Frustration among 13 commuting Pauli strings on six qubits

Each site has a spin ½ with Pauli matrices X, Y, Z, and a string is a product of these. Using the relations among its commuting terms, find the lowest eigenvalue E₀ of
  (a) H = −X₁Z₂ − 2Z₃X₄ − Y₅X₆ − 2Y₁X₂X₄ − Z₁Y₂X₄ − 2Z₃Z₅Y₆ − X₄Z₅Y₆ + X₄X₅Z₆ − Z₁Y₂Z₅Y₆ − X₁Z₂Y₅X₆ − 2Y₁X₂Z₅Y₆ − 2Z₂Y₃Y₄X₆ − Z₃X₄Y₅X₆
  (b) H = −2Z₁X₂ − X₃X₄ − Y₅Y₆ + 2Y₁Y₂X₃ − 2X₁Z₂X₄ − 2X₃X₅X₆ − 2X₃Z₅Z₆ − 2X₄Z₅Z₆ − X₄X₅X₆ + Z₁X₂X₃X₄ + X₁Z₂Z₅Z₆ − X₂Y₃Z₄Y₅ − X₂Z₃Y₄Y₆
  (c) H = −2X₁Z₂ + X₃X₄ − Y₅Y₆ − 3Z₁Y₂X₃ − 3Z₁Y₂X₄ + Y₁X₂X₄ + 2X₃X₅Z₆ − 3X₄X₅Z₆ − 2X₁Z₂X₃X₄ − 3Y₁X₂X₅Z₆ + 2X₁Y₃Z₄Y₆ − 3Z₂Y₃Z₄Y₆ − 3X₃X₄Y₅Y₆

(a) Give each string the sign that H favours: g₁ = X₁Z₂, g₂ = Z₃X₄, g₃ = Y₅X₆, g₄ = Y₁X₂X₄, g₅ = Z₁Y₂X₄, g₆ = Z₃Z₅Y₆, g₇ = X₄Z₅Y₆, g₈ = −X₄X₅Z₆, g₉ = Z₁Y₂Z₅Y₆, g₁₀ = X₁Z₂Y₅X₆, g₁₁ = Y₁X₂Z₅Y₆, g₁₂ = Z₂Y₃Y₄X₆, g₁₃ = Z₃X₄Y₅X₆. With the projectors uₖ = (1 − gₖ)/2,
  H = −18 + 2u₁ + 4u₂ + 2u₃ + 4u₄ + 2u₅ + 4u₆ + 2u₇ + 2u₈ + 2u₉ + 2u₁₀ + 4u₁₁ + 4u₁₂ + 2u₁₃.

Where a product is −1, at least one factor is −1. Among the frustrated products are
  g₁g₉g₁₁ = (−Y₁X₂Z₅Y₆)(Y₁X₂Z₅Y₆) = −1, so u₁ + u₉ + u₁₁ ≥ 1
  g₅g₈g₁₀g₁₁ = (−Z₁Y₂X₅Z₆)(X₁Z₂Y₅X₆)(Y₁X₂Z₅Y₆) = (−Y₁X₂Z₅Y₆)(Y₁X₂Z₅Y₆) = −1, so u₅ + u₈ + u₁₀ + u₁₁ ≥ 1
With weights 2 and 2 they add up to 2u₁ + 2u₅ + 2u₈ + 2u₉ + 2u₁₀ + 4u₁₁ ≥ 4. No coefficient exceeds H's, so E₀ ≥ −18 + 4 = −14.

The strings g₁, g₂, g₃, g₄, g₆ and g₁₂ are independent, so some state has g₁ = g₂ = g₃ = g₄ = g₆ = g₁₂ = 1. In it
  g₅ = −g₁g₄ = −1
  g₇ = g₂g₆ = 1
  g₈ = g₂g₃g₆ = 1
  g₉ = −g₁g₂g₄g₆ = −1
  g₁₀ = g₁g₃ = 1
  g₁₁ = g₂g₄g₆ = 1
  g₁₃ = g₂g₃ = 1
It pays for g₅ and g₉, and has energy −18 + 2 + 2 = −14. The bounds meet, so E₀ = −14.

(b) Let g₁ = Z₁X₂, g₂ = X₃X₄, g₃ = Y₅Y₆, g₄ = −Y₁Y₂X₃, g₅ = X₁Z₂X₄, g₆ = X₃X₅X₆, g₇ = X₃Z₅Z₆, g₈ = X₄Z₅Z₆, g₉ = X₄X₅X₆, g₁₀ = −Z₁X₂X₃X₄, g₁₁ = −X₁Z₂Z₅Z₆, g₁₂ = X₂Y₃Z₄Y₅, g₁₃ = X₂Z₃Y₄Y₆. Then
  H = −19 + 4u₁ + 2u₂ + 2u₃ + 4u₄ + 4u₅ + 4u₆ + 4u₇ + 4u₈ + 2u₉ + 2u₁₀ + 2u₁₁ + 2u₁₂ + 2u₁₃.

Among the frustrated products are
  g₁g₂g₁₀ = (Z₁X₂X₃X₄)(−Z₁X₂X₃X₄) = −1, so u₁ + u₂ + u₁₀ ≥ 1
  g₃g₆g₇ = (−X₃Z₅Z₆)(X₃Z₅Z₆) = −1, so u₃ + u₆ + u₇ ≥ 1
  g₅g₈g₁₁ = (X₁Z₂Z₅Z₆)(−X₁Z₂Z₅Z₆) = −1, so u₅ + u₈ + u₁₁ ≥ 1
  g₆g₈g₁₂g₁₃ = (−X₃X₄Y₅Y₆)(X₂Y₃Z₄Y₅)(X₂Z₃Y₄Y₆) = (−X₂Z₃Y₄Y₆)(X₂Z₃Y₄Y₆) = −1, so u₆ + u₈ + u₁₂ + u₁₃ ≥ 1
  g₇g₉g₁₂g₁₃ = (−X₃X₄Y₅Y₆)(X₂Y₃Z₄Y₅)(X₂Z₃Y₄Y₆) = (−X₂Z₃Y₄Y₆)(X₂Z₃Y₄Y₆) = −1, so u₇ + u₉ + u₁₂ + u₁₃ ≥ 1
  g₁g₄g₅g₆g₉ = (−X₁Z₂X₃)(X₁Z₂X₄)(X₃X₅X₆)(X₄X₅X₆) = (−X₃X₄)(X₃X₅X₆)(X₄X₅X₆) = (−X₄X₅X₆)(X₄X₅X₆) = −1, so u₁ + u₄ + u₅ + u₆ + u₉ ≥ 1
  g₁g₄g₅g₇g₈ = (−X₁Z₂X₃)(X₁Z₂X₄)(X₃Z₅Z₆)(X₄Z₅Z₆) = (−X₃X₄)(X₃Z₅Z₆)(X₄Z₅Z₆) = (−X₄Z₅Z₆)(X₄Z₅Z₆) = −1, so u₁ + u₄ + u₅ + u₇ + u₈ ≥ 1
With weights 2, 2, 2, 1, 1, 1 and 1 they add up to 4u₁ + 2u₂ + 2u₃ + 2u₄ + 4u₅ + 4u₆ + 4u₇ + 4u₈ + 2u₉ + 2u₁₀ + 2u₁₁ + 2u₁₂ + 2u₁₃ ≥ 10, so E₀ ≥ −19 + 10 = −9.

The strings g₁, g₂, g₃, g₄, g₆ and g₁₂ are independent, so some state has g₁ = g₂ = g₄ = g₆ = g₁₂ = 1, g₃ = −1. In it
  g₅ = −g₁g₂g₄ = −1
  g₇ = −g₃g₆ = 1
  g₈ = −g₂g₃g₆ = 1
  g₉ = g₂g₆ = 1
  g₁₀ = −g₁g₂ = −1
  g₁₁ = −g₁g₃g₄g₆ = 1
  g₁₃ = g₂g₃g₁₂ = −1
It pays for g₃, g₅, g₁₀ and g₁₃, and has energy −19 + 2 + 4 + 2 + 2 = −9. The bounds meet, so E₀ = −9.

(c) Let g₁ = X₁Z₂, g₂ = −X₃X₄, g₃ = Y₅Y₆, g₄ = Z₁Y₂X₃, g₅ = Z₁Y₂X₄, g₆ = −Y₁X₂X₄, g₇ = −X₃X₅Z₆, g₈ = X₄X₅Z₆, g₉ = X₁Z₂X₃X₄, g₁₀ = Y₁X₂X₅Z₆, g₁₁ = −X₁Y₃Z₄Y₆, g₁₂ = Z₂Y₃Z₄Y₆, g₁₃ = X₃X₄Y₅Y₆. Then
  H = −29 + 4u₁ + 2u₂ + 2u₃ + 6u₄ + 6u₅ + 2u₆ + 4u₇ + 6u₈ + 4u₉ + 6u₁₀ + 4u₁₁ + 6u₁₂ + 6u₁₃.

Among the frustrated products are
  g₁g₁₁g₁₂ = (−Z₂Y₃Z₄Y₆)(Z₂Y₃Z₄Y₆) = −1, so u₁ + u₁₁ + u₁₂ ≥ 1
  g₂g₃g₁₃ = (−X₃X₄Y₅Y₆)(X₃X₄Y₅Y₆) = −1, so u₂ + u₃ + u₁₃ ≥ 1
  g₆g₈g₁₀ = (−Y₁X₂X₅Z₆)(Y₁X₂X₅Z₆) = −1, so u₆ + u₈ + u₁₀ ≥ 1
  g₄g₈g₉g₁₀ = (Z₁Y₂X₃X₄X₅Z₆)(X₁Z₂X₃X₄)(Y₁X₂X₅Z₆) = (−Y₁X₂X₅Z₆)(Y₁X₂X₅Z₆) = −1, so u₄ + u₈ + u₉ + u₁₀ ≥ 1
With weights 4, 2, 2 and 4 they add up to 4u₁ + 2u₂ + 2u₃ + 4u₄ + 2u₆ + 6u₈ + 4u₉ + 6u₁₀ + 4u₁₁ + 4u₁₂ + 2u₁₃ ≥ 12, so E₀ ≥ −29 + 12 = −17.

The strings g₁, g₂, g₃, g₄, g₇ and g₁₁ are independent, so some state has g₁ = g₃ = g₄ = g₇ = 1, g₂ = g₁₁ = −1. In it
  g₅ = −g₂g₄ = 1
  g₆ = −g₁g₂g₄ = 1
  g₈ = g₂g₇ = −1
  g₉ = −g₁g₂ = 1
  g₁₀ = g₁g₄g₇ = 1
  g₁₂ = −g₁g₁₁ = 1
  g₁₃ = −g₂g₃ = 1
It pays for g₂, g₈ and g₁₁, and has energy −29 + 2 + 6 + 4 = −17. The bounds meet, so E₀ = −17.